Closing the window from above: triplet ozone, in cc-pVDZ

Triplet ozone (O₃, SMILES O=[O+][O-], with its heavy atoms numbered from the left). Its nuclei are fixed at these points, in Å:
O1 0 −1.153 0.172
O2 0 0 −0.345
O3 0 1.153 0.172
We keep 18 electrons in 39 localized ROHF/cc-pVDZ orbitals of the triplet, and freeze 6 core electrons. Filled in Hartree–Fock: 1 = s(O1), 2 = px(O1), 3 = σ(O1–O2), 4 = sp(O2), 5 = σ(O2–O3), 6 = πx(O2–O3), 7 = s(O3), 8 = p(O3). Half filled: 9 = p(O1), 10 = πx*(O2–O3). Empty: 11 = σ*(O1–O2), 12 = σ*(O2–O3). Outer (empty, and beyond the valence shells): 13–21 = s, px, py, pz, dxy, dyz, dz², dxz, dx²−y² on O1; 22–30 = s, px, py, pz, dxy, dyz, dz², dxz, dx²−y² on O2; 31–39 = s, px, py, pz, dxy, dyz, dz², dxz, dx²−y² on O3.

H is the Hamiltonian in these orbitals, defined by its integrals rounded to doubles, and E₀ is its lowest triplet energy, in this finite basis and not the continuum. Energies are in millihartree, measured from the Hartree–Fock energy, rounded to −224.28921 hartree. Hartree–Fock means the solution that our iterations reach, which need not be the lowest. Bounds are proved, rounding errors included, and other numbers are only computed. The bounds are rounded outwards, and the windows between them come from the printed numbers. A solve can stop short of its optimum, usually by under 0.1 millihartree, so two solves of the same program can differ slightly.

The energy of any triplet is an upper bound on E₀. There are C(39,10)·C(39,8) ≈ 3.9×10¹⁶ determinants with S_z = 1, so we use selected configuration interaction. It repeatedly adds the configurations with the largest second-order energy per determinant, and diagonalizes again. A configuration holds every determinant with given orbital occupations, so the spin can be made exact. We then round the coefficients to integers that keep it exact, and sum the density matrices in integer arithmetic.

To gauge the correlation, we look at some of the strongest pair excitations, which move both electrons of a filled orbital i to an empty one a. Each couples to Hartree–Fock by K = (ia|ia) and lies Δ above it, so mixing in that one alone changes the energy by Δ/2 − √(Δ²/4 + K²).
Pair excitations: σ(O1–O2) → σ*(O1–O2) has K = 217 and Δ = 2310, which give −20.2; σ(O2–O3) → σ*(O2–O3) has K = 211 and Δ = 2389, which give −18.5; px(O1) → outer px(O1) has K = 147 and Δ = 2666, which give −8.1; p(O3) → outer pz(O3) has K = 129 and Δ = 2712, which give −6.1; πx(O2–O3) → outer px(O2) has K = 112 and Δ = 3007, which give −4.2.

How fast the energy converges depends on the orbitals, so we try several kinds at equal size, drop the worst as we go, and grow the rest. Canonical orbitals diagonalize the Fock matrix, and MP2 natural orbitals diagonalize MP2's density matrix, in both cases without mixing orbitals of different Hartree–Fock occupation. The plain natural orbitals diagonalize the whole one-electron density matrix from a rough solve of the lower-bound program in the row “T2′ in full” below. We first grow two or more small pilot states, from starting points that the rough solve suggests. In each kind of orbitals we then start from the configurations nearest the occupations of the most promising pilot. If those configurations hold more than one low state, we try up to five and keep the best. The correction is that of second-order perturbation theory, and is no bound. Where a second-order correction has too many terms to sum, we estimate it from a random sample of them.

With about 3,000 determinants:
orbitals | weight of the leading configuration | E₀ ≤ | correction | their sum
canonical | 0.44 | −209.31 | −367.48 | −576.79
MP2 natural | 0.90 | −286.14 | −264.64 | −550.78
natural | 0.88 | −333.37 | −223.56 | −556.93
localized | 0.90 | −393.78 | −146.11 | −539.89

With about 10,000 determinants:
orbitals | weight of the leading configuration | E₀ ≤ | correction | their sum
canonical | 0.47 | −294.95 | −234.53 | −529.48
MP2 natural | 0.89 | −374.80 | −150.81 | −525.61
natural | 0.87 | −422.97 | −124.50 | −547.47
localized | 0.89 | −449.41 | −76.74 | −526.15
We drop the canonical orbitals.

With about 30,000 determinants:
orbitals | weight of the leading configuration | E₀ ≤ | correction | their sum
MP2 natural | 0.88 | −443.84 | −112.38 | −556.22
natural | 0.86 | −479.63 | −92.87 | −572.50
localized | 0.87 | −478.42 | −54.85 | −533.27
We drop the MP2 natural orbitals.

With about 200,000 determinants:
orbitals | weight of the leading configuration | E₀ ≤ | correction | their sum
natural | 0.82 | −517.93 | −46.41 | −564.34
localized | 0.81 | −508.98 | −38.24 | −547.22

With about 1 million determinants:
orbitals | weight of the leading configuration | E₀ ≤ | correction | their sum
natural | 0.81 | −534.94 | −27.11 | −562.05
localized | 0.68 | −531.95 | −25.99 | −557.94

The best so far is −534.94, in natural orbitals. Extrapolating their last two energies linearly to zero correction suggests E₀ ≈ −534.94 − 27.11·17.01/19.30 = −558.83.

In a last round we aim for about 3 million determinants, but one state falls more than 20% short. The natural orbitals give E₀ ≤ −543.62 with about 2.6 million, and the localized orbitals give E₀ ≤ −543.57 with about 2.4 million.

To see which configurations matter, we also grow a small state in the localized orbitals. It starts in the same way, but from the occupations of the best state in the last table. With about 25,000 determinants it gives E₀ ≤ −474.34, and second-order perturbation theory would lower its energy by 56.5. Here are some of its leading configurations, listing at most twelve double excitations, where ² marks two electrons.
configuration | weight
Hartree–Fock | 0.87
πx(O2–O3) → πx*(O2–O3) | 0.0069
σ(O2–O3), πx(O2–O3) → πx*(O2–O3), σ*(O2–O3) | 0.0059
σ(O1–O2)² → σ*(O1–O2)² | 0.0055
σ(O2–O3)² → σ*(O2–O3)² | 0.0044
px(O1) → πx*(O2–O3) | 0.0038
sp(O2) → p(O1) | 0.0022
σ(O1–O2), sp(O2) → p(O1), σ*(O1–O2) | 0.0018
px(O1)² → outer px(O1)² | 0.0017
s(O1), px(O1) → outer s(O1), outer px(O1) | 0.0014
px(O1), σ(O1–O2) → σ*(O1–O2), outer px(O1) | 0.0013
p(O3)² → outer pz(O3)² | 0.0013
s(O3), p(O3) → outer s(O3), outer pz(O3) | 0.0012
By the number of electrons moved from their Hartree–Fock orbitals:
electrons moved | determinants | weight
0 | 1 | 0.8719
1 | 429 | 0.0234
2 | 20,000 | 0.1022
3 | 1,900 | 0.0012
4 | 2,800 | 0.0014
5 | 1 | 1.5×10⁻⁷

Only a lower bound can prove how near we are to E₀.

A lower bound L comes from a semidefinite program that writes H − L as a sum of squares, plus terms that vanish at this electron number and spin. The P, Q and G conditions supply the squares O†O in which O is a sum of terms a_p a_q (P), of terms a†_p a†_q (Q), or of terms a†_p a_q and a constant (G). The T2′ condition supplies (C + u)†(C + u) + (C + v)(C + v)†, whose three-body parts cancel. Here C is a sum of cubic terms a†_p a_q a_r, and u and v are sums of single annihilators. The T1 condition supplies C†C + CC† with C a sum of terms a_p a_q a_r. We take the state with S_z = S, and call cubic terms doublet or quartet as they change S_z by ½ or 3/2. The quartet part of T2′ has no u or v, so it is plain T2. The dual program minimizes the energy over one- and two-electron density matrices that give the vanishing terms a zero mean and no allowed square a negative one. No real state need have these relaxed density matrices. A square's mean is a quadratic form in its coefficients, so each condition says that this form's matrix has no negative eigenvalue. To write it, we normal-order the terms with respect to Hartree–Fock, and count distinct products of spin-orbital operators as orthonormal.

In the tables of lower bounds, each row adds its own conditions to P, Q and G. T2′ there means its doublet part. Before the bound comes the lowest eigenvalue of the added matrix at the relaxed density matrices of P, Q and G, in thousandths. A negative eigenvalue is a violation, and any above −0.05 is shown as 0.
conditions | T2′ triples | lowest eigenvalue | E₀ ≥ | window
P, Q and G alone | 0 | – | −761.09 | 217.47
T1 | – | −16.6 | −740.67 | 197.05
T2 quartet | – | −15.1 | −719.96 | 176.34
T2′ in full | 59319 | −53.9 | −576.04 | 32.42
So −576.04 ≤ E₀ ≤ −543.62. If the extrapolation is right, 15.21 of that window is the trial state's error and 17.21 the lower bound's.